Quantum Max Cut on a 3-regular graph with 14 vertices and 21 edges

On 14 qubits, hᵢⱼ = (1 − SWAPᵢⱼ)/2 projects on a singlet. Bound the top eigenvalue λ of Σ hᵢⱼ over the 21 edges 1–2, 1–10, 1–14, 2–3, 2–6, 3–4, 3–9, 4–5, 4–11, 5–6, 5–7, 6–7, 7–8, 8–9, 8–13, 9–10, 10–11, 11–12, 12–13, 12–14, 13–14.

Bounds are rounded outwards (lower ones down, upper ones up). Percentages come from the printed bounds, and the share of λ that the matching achieves is rounded down.

Any state's score bounds λ from below. A maximum cut, {1,3,5,6,8,11,14} | {2,4,7,9,10,12,13}, misses 1–14, 5–6, 9–10, 12–13, and scores 17/2 as a product state. Singlets on the matching 1–10, 2–6, 3–9, 4–11, 5–7, 8–13, 12–14 leave 1/4 on the other edges, and score 7 + 14/4 = 10.5.

From above, a star of d edges has Σh ≤ (d+1)/2, so the positive parts of 2⟨h⟩ − 1 form a fractional matching. Its dual, yᵢ + yⱼ ≥ 1 with y = 1/2 on every vertex, gives λ ≤ (21 + 7)/2 = 14.

Squares of Hermitian operators are nonnegative, and expand by h² = h and {hᵢⱼ, hᵢₖ} = (hᵢⱼ + hᵢₖ − hⱼₖ)/2. Images are under the 4 symmetries generated by (1 2)(3 10)(4 11)(5 12)(6 14)(7 13) and (1 4)(2 11)(3 10)(5 14)(6 12)(7 13).
  (7 − 2h₁,₂ − 3h₁,₁₀ − 5h₁,₁₄)² = 49 − 16h₁,₂ − 22.5h₁,₁₀ − 32.5h₁,₁₄ − 3h₂,₁₀ − 5h₂,₁₄ − 7.5h₁₀,₁₄, weight 10, 4 images
  (9 − 5(h₇,₈ + h₈,₁₃) − 3h₈,₉)² = 81 − 45(h₇,₈ + h₈,₁₃) − 30h₈,₉ − 7.5(h₇,₉ + h₉,₁₃) − 12.5h₇,₁₃, weight 7
  (8 − 5(h₃,₉ + h₉,₁₀) − 2h₈,₉)² = 64 − 37.5(h₃,₉ + h₉,₁₀) − 18h₈,₉ − 5(h₃,₈ + h₈,₁₀) − 12.5h₃,₁₀, weight 6
  (2 − (h₁,₁₀ + h₉,₁₀ + h₁₀,₁₁))² = 4 − 2(h₁,₁₀ + h₉,₁₀ + h₁₀,₁₁) − 0.5(h₁,₉ + h₁,₁₁ + h₉,₁₁), weight 49, 2 images
  (3 − 2(h₅,₆ + h₅,₇ + h₆,₇))² = 9 − 6(h₅,₆ + h₅,₇ + h₆,₇), weight 54, 2 images
The weighted sum is ≥ 0, with constant 4×10×49 + 7×81 + 6×64 + 2×49×4 + 2×54×9 = 4275. Dropping non-edges, each coefficient of −h should reach 324:
  1–2, 4–11: 2×10×16 = 320, short by 4 each
  1–10, 2–3, 3–4, 10–11: 10×22.5 + 49×2 = 323, short by 1 each
  1–14, 2–6, 4–5, 11–12: 10×32.5 = 325
  3–9, 9–10: 6×37.5 + 49×2 = 323, short by 1 each
  5–6, 12–14: 54×6 = 324
  5–7, 6–7, 12–13, 13–14: 54×6 = 324
  7–8, 8–13: 7×45 = 315, short by 9 each
  8–9: 7×30 + 6×18 = 318, short by 6
Since h ≤ 1, λ ≤ (4275 + 38)/324 < 13.3118.

Diagonalization certifies 12.0420 ≤ λ ≤ 12.0421. Measured from the lower end, the stars are 16% off and these squares 11%. At level k of a hierarchy, a semidefinite program finds the best sum of squares of degree-k polynomials in Paulis or swaps:
  Pauli level 1 (31 moments): λ ≤ 16.7597, 39% off
  swap level 1 (838 moments, 0.5 s): λ ≤ 12.5867, 4.5% off
  Pauli level 2 (838 moments, 1 s): λ ≤ 12.2448, 1.7% off

Uncertified ⟨h⟩ at swap level 1 (in brackets, the top eigenstate), for one edge of each symmetry class: 0.51 (0.39) on 1–2, 0.60 (0.58) on 1–10, 0.76 (0.80) on 1–14, 0.65 (0.57) on 3–9, 0.36 (0.20) on 5–6, 0.56 (0.58) on 5–7, 0.66 (0.59) on 7–8, 0.58 (0.68) on 8–9.

Total spin 7 scores 0. For each lower total spin S, the top eigenvalue, and its bound from swap level 1 with ⟨hS²⟩ = S(S+1)⟨h⟩ imposed:
  S = 6, irrep [13,1], dimension 14 − 1 = 13: x/2 ≈ 2.671, where x³ − 10x² + 29x − 22 = 0; bound 2.923
  S = 5, irrep [12,2], dimension 91 − 14 = 77: 5.117; bound 5.752
  S = 4, irrep [11,3], dimension 364 − 91 = 273: 7.433; bound 8.185
  S = 3, irrep [10,4], dimension 1001 − 364 = 637: 9.245; bound 10.013
  S = 2, irrep [9,5], dimension 2002 − 1001 = 1001: 10.670; bound 11.365
  S = 1, irrep [8,6], dimension 3003 − 2002 = 1001: 11.521; bound 12.260
  S = 0, irrep [7,7], dimension 3432 − 3003 = 429: 12.042; bound 12.583
Only S = 0 and 1 have bounds reaching λ.

By the printed squares alone, the matching achieves 10.5/13.3118 ≥ 78.8% of λ.